A Landau-level droplet of five spin-polarized fermions at L = 16 with Gaussian repulsion: bounds from smaller clusters

Five spin-polarized fermions in the plane are restricted to one Landau level, with orbitals of angular momentum 0, 1, 2, … and total angular momentum L = 16, which leaves 10 states. A pair of relative angular momentum m (odd) has the energy V_m = (1/2)^m, as for a Gaussian potential in the lowest level. Bound the least interaction energy E.

Bounds are rounded outwards (lower ones down, upper ones up), the certificate's constant down, and the first term of each S(x) up. Gaps come from the printed numbers.

The energy is Σ V_m n_m, where n_m ≥ 0 is the mean number of pairs with that m, so conditions on the n_m bound it from below. The m of the 10 pairs sum to 5/2 times the part of L that isn't in the centre of mass, so Σ m n_m ≤ 5·16/2 = 40, a mean m ≤ 4. The optimum, on the convex hull of V_m, is n₃ = 5 and n₅ = 5, with V₃ = 1/8 and V₅ = 1/32, so E ≥ 5·(1/8) + 5·(1/32) → 0.78.

The guiding-centre structure factor at wave number √x is a mean square. Averaged over directions, that says S(x) = 2.5 exp(x/2) + Σ n_m L_m(x) ≥ 0, with Laguerre's L_m. With the first term rounded up, that optimum has S(0.8) ≈ 3.73 + 5·(−0.525) + 5·(−0.571) ≈ −1.8. Imposing it at 19 points up to x = 5 gives 1.31, at n₁ ≈ 0.949, n₃ ≈ 6.64, n₇ ≈ 1.29 and n₉ ≈ 1.12 (rounded afterwards). The rounded certificate is V_m ≥ 0.516 − 0.06134 m + 0.2267 L_m(0.8) + 0.1319 L_m(1) for m = 1, 3, …, 15, so E ≥ 10·0.516 − 0.06134·40 − 0.2267·3.73 − 0.1319·4.13 ≥ 1.31.

Clusters give another bound. Let e_k(M) be the least energy of k particles with angular momentum M. Any k of the five have the same energy per pair as the whole, and a mean internal M ≤ 16(k − 1)/4, so the lower convex hull of e_k over all M ≤ 16 bounds that energy. Only M near the mean are listed, but the hull also takes in the others, bounded by diagonalization or by the hull for k − 1.
k = 3, mean M ≤ 8: for M = 3 to 13, e₃ ≥ 1.2187, 1.2187, 0.9199, 0.5332, 0.5332, 0.531, 0.2111, 0.2111, 0.2111, 0.0885, 0.0885. The one internal state at M = 6 has (9 V₁ + 30 V₃ + 9 V₅)/16. The hull rests on M = 6 and 9, so E ≥ (10/3)·[(1/3)·0.5332 + (2/3)·0.2111] ≥ 1.06.
k = 4, mean M ≤ 12: for M = 7 to 16, e₄ ≥ 2.0507, 1.8193, 1.4663, 1.1341, 1.1341, 0.9858, 0.9373, 0.6183, 0.6183, 0.6068. The hull rests on M = 10 and 14, so E ≥ (10/6)·[(1/2)·1.1341 + (1/2)·0.6183] ≥ 1.46.

From above, the best single configuration, in the orbitals 1, 2, 3, 4, 6, has n₁, n₃, …, n₁₅ ≈ 3.15, 2.75, 2.30, 1.31, 0.49, 0, 0, 0 and, from all its unrounded n_m, E ≤ 2.01. Diagonalization gives 2.80, 3.06, 2.30, 1.32, 0.50, 0.03, 0, 0 and E ≤ 1.87, with one unit of L in the centre of mass.
bound | largest matrix | E ≥ | gap/1.87 | time
pairs | 1 | 0.78 | 58% | –
pairs and S(x) | 1 | 1.31 | 30% | 1 ms
k = 3 | 14 | 1.06 | 43% | 10 ms
k = 4 | 23 | 1.46 | 22% | 8 ms

For L = 13 to 18, the best of these methods, rerun at each L, put E in [1.98, 2.46], [1.78, 2.15], [1.62, 1.87], [1.46, 1.87], [1.29, 1.77], [1.13, 1.47].